Seven quantum particles joined as a network of 11 bonds: bounds from springs

Seven distinguishable particles of mass 1 move in the one-dimensional continuum at zero total momentum. They are bonded along 12, 14, 17, 24, 25, 34, 35, 36, 45, 46, 57, and H = Σpᵢ²/2mᵢ + Σ_bonds v(r), with ħ = 1. Bound the ground-state energy E for v = √r and v = r⁶.

Bounds are rounded outwards (lower ones down, upper ones up), and the constants in their formulas in the safe direction. Percentages come from the printed numbers.

If the kinetic energy is at least Σap², with each p conjugate to its bond, then E is at least the sum of the lowest levels e(a) of ap² + v. The naive split divides each particle's 1/2m equally among its bonds. Any springs kr²/2 on the bonds give a split that wastes nothing: if their ground state has ⟨r²⟩ = (1/2)D on a bond, then a = kD²/2 and p = Σₗ⟨rₗ·r⟩pₗ/⟨r²⟩ (optimized Hall–Post). In the tables D, a and e are rounded down in turn, and sums count each bond of a row. For k = 1 the normal modes' z = ω² solve (z − 3)(z⁵ − 19z⁴ + 136z³ − 452z² + 685z − 371) = 0, and are 1.23, 2.34, 3, 3.92, 5.31, 6.20, so Σω = ΣD ≈ 11.1.
bonds | naive a | D | a
12 | 1/6 + 1/6 = 1/3 | 1.02822 | 0.52861
14 | 1/6 + 1/10 = 4/15 | 0.97527 | 0.47557
17 | 1/6 + 1/4 = 5/12 | 1.12499 | 0.63280
24 | 1/6 + 1/10 = 4/15 | 0.94370 | 0.44528
25 | 1/6 + 1/8 = 7/24 | 0.98527 | 0.48537
34 | 1/6 + 1/10 = 4/15 | 0.94018 | 0.44196
35 | 1/6 + 1/8 = 7/24 | 1.00727 | 0.50729
36 | 1/6 + 1/4 = 5/12 | 1.09784 | 0.60262
45 | 1/10 + 1/8 = 9/40 | 0.88586 | 0.39237
46 | 1/10 + 1/4 = 7/20 | 1.05544 | 0.55697
57 | 1/8 + 1/4 = 3/8 | 1.10052 | 0.60557

For v = √r, scaling gives e(a) ≥ 1.05961 a^(1/5). The best springs obey k ∝ 1/D^(3/4), solved by iteration (0.06 s) and rounded.
bond | naive e | e at k = 1 | tuned k | D | a | e
12 | 0.850 | 0.93276 | 0.87 | 1.09411 | 0.52072 | 0.92996
14 | 0.813 | 0.91324 | 0.92 | 1.02682 | 0.48500 | 0.91684
17 | 0.889 | 0.96693 | 0.79 | 1.24629 | 0.61352 | 0.96097
24 | 0.813 | 0.90130 | 0.95 | 0.97837 | 0.45467 | 0.90507
25 | 0.828 | 0.91698 | 0.91 | 1.03190 | 0.48449 | 0.91664
34 | 0.813 | 0.89995 | 0.95 | 0.98213 | 0.45817 | 0.90646
35 | 0.828 | 0.92511 | 0.9 | 1.05664 | 0.50241 | 0.92333
36 | 0.889 | 0.95753 | 0.82 | 1.19345 | 0.58397 | 0.95153
45 | 0.786 | 0.87879 | 1 | 0.91391 | 0.41761 | 0.88981
46 | 0.858 | 0.94256 | 0.85 | 1.13704 | 0.54946 | 0.94001
57 | 0.870 | 0.95847 | 0.81 | 1.20919 | 0.59216 | 0.95418
Summing over bonds gives E ≥ 9.237 (naive), 10.19362 (k = 1) and 10.19480 (tuned k). Parabolas α + 0.844 kr²/2 that touch v lie above it, so envelope theory gives Σα + (1/2)Σω ≤ 7.217 + 5.237 × √0.844, and E ≤ 12.029. A Gaussian with variances sD has ⟨H⟩ ≤ 1.3091/s + 9.2101 s^(1/4), so E ≤ 10.284 at s = 0.636. Write it as exp(−ρ²/4s). Any function of this hyperradius ρ sees at most −0.87274∇² + 6.0761 √ρ in 6 dimensions, the operator that reproduces those terms, so E ≤ 10.258.
Thus 10.19480 ≤ E ≤ 10.258. Relative to the best upper bound, the three splits fall short by 10%, 0.63% and 0.62%, and the envelope misses by 17%. Tuning the springs closes 2% of the gap left at k = 1.

For v = r⁶, scaling gives e(a) ≥ 1.1448 a^(3/4). The best springs obey k ∝ D², solved by iteration (0.06 s) and rounded.
bond | naive e | e at k = 1 | tuned k | D | a | e
12 | 0.5022 | 0.70971 | 0.91 | 1.08876 | 0.53935 | 0.72049
14 | 0.4248 | 0.65560 | 0.84 | 1.05103 | 0.46395 | 0.64355
17 | 0.5937 | 0.81223 | 1 | 1.14309 | 0.65332 | 0.83190
24 | 0.4248 | 0.62402 | 0.82 | 1.03241 | 0.43700 | 0.61530
25 | 0.4543 | 0.66570 | 0.86 | 1.06389 | 0.48670 | 0.66707
34 | 0.4248 | 0.62053 | 0.8 | 1.02084 | 0.41684 | 0.59389
35 | 0.4543 | 0.68813 | 0.89 | 1.08209 | 0.52105 | 0.70208
36 | 0.5937 | 0.78300 | 0.98 | 1.13153 | 0.62737 | 0.80699
45 | 0.3739 | 0.56754 | 0.73 | 0.98058 | 0.35096 | 0.52200
46 | 0.5209 | 0.73808 | 0.93 | 1.10431 | 0.56706 | 0.74808
57 | 0.5485 | 0.78587 | 0.98 | 1.12757 | 0.62299 | 0.80276
Summing over bonds gives E ≥ 5.3159 (naive), 7.65041 (k = 1) and 7.65411 (tuned k). Parabolas α + 1.4 kr²/2 that touch v lie below it, so envelope theory gives Σα + (1/2)Σω ≥ −2.0726 + 5.2573 × √1.4, and E ≥ 4.1479. A Gaussian with variances sD has ⟨H⟩ ≤ 1.3144/s + 206.30 s³, so E ≤ 8.1638 at s = 0.215. Functions of its hyperradius see at most −0.87627∇² + 0.42980 ρ⁶ in 6 dimensions, so E ≤ 7.9361.
Thus 7.65411 ≤ E ≤ 7.9361. Relative to the best upper bound, the three splits fall short by 33%, 3.6% and 3.6%, and the envelope misses by 48%. Tuning the springs closes 1% of the gap left at k = 1.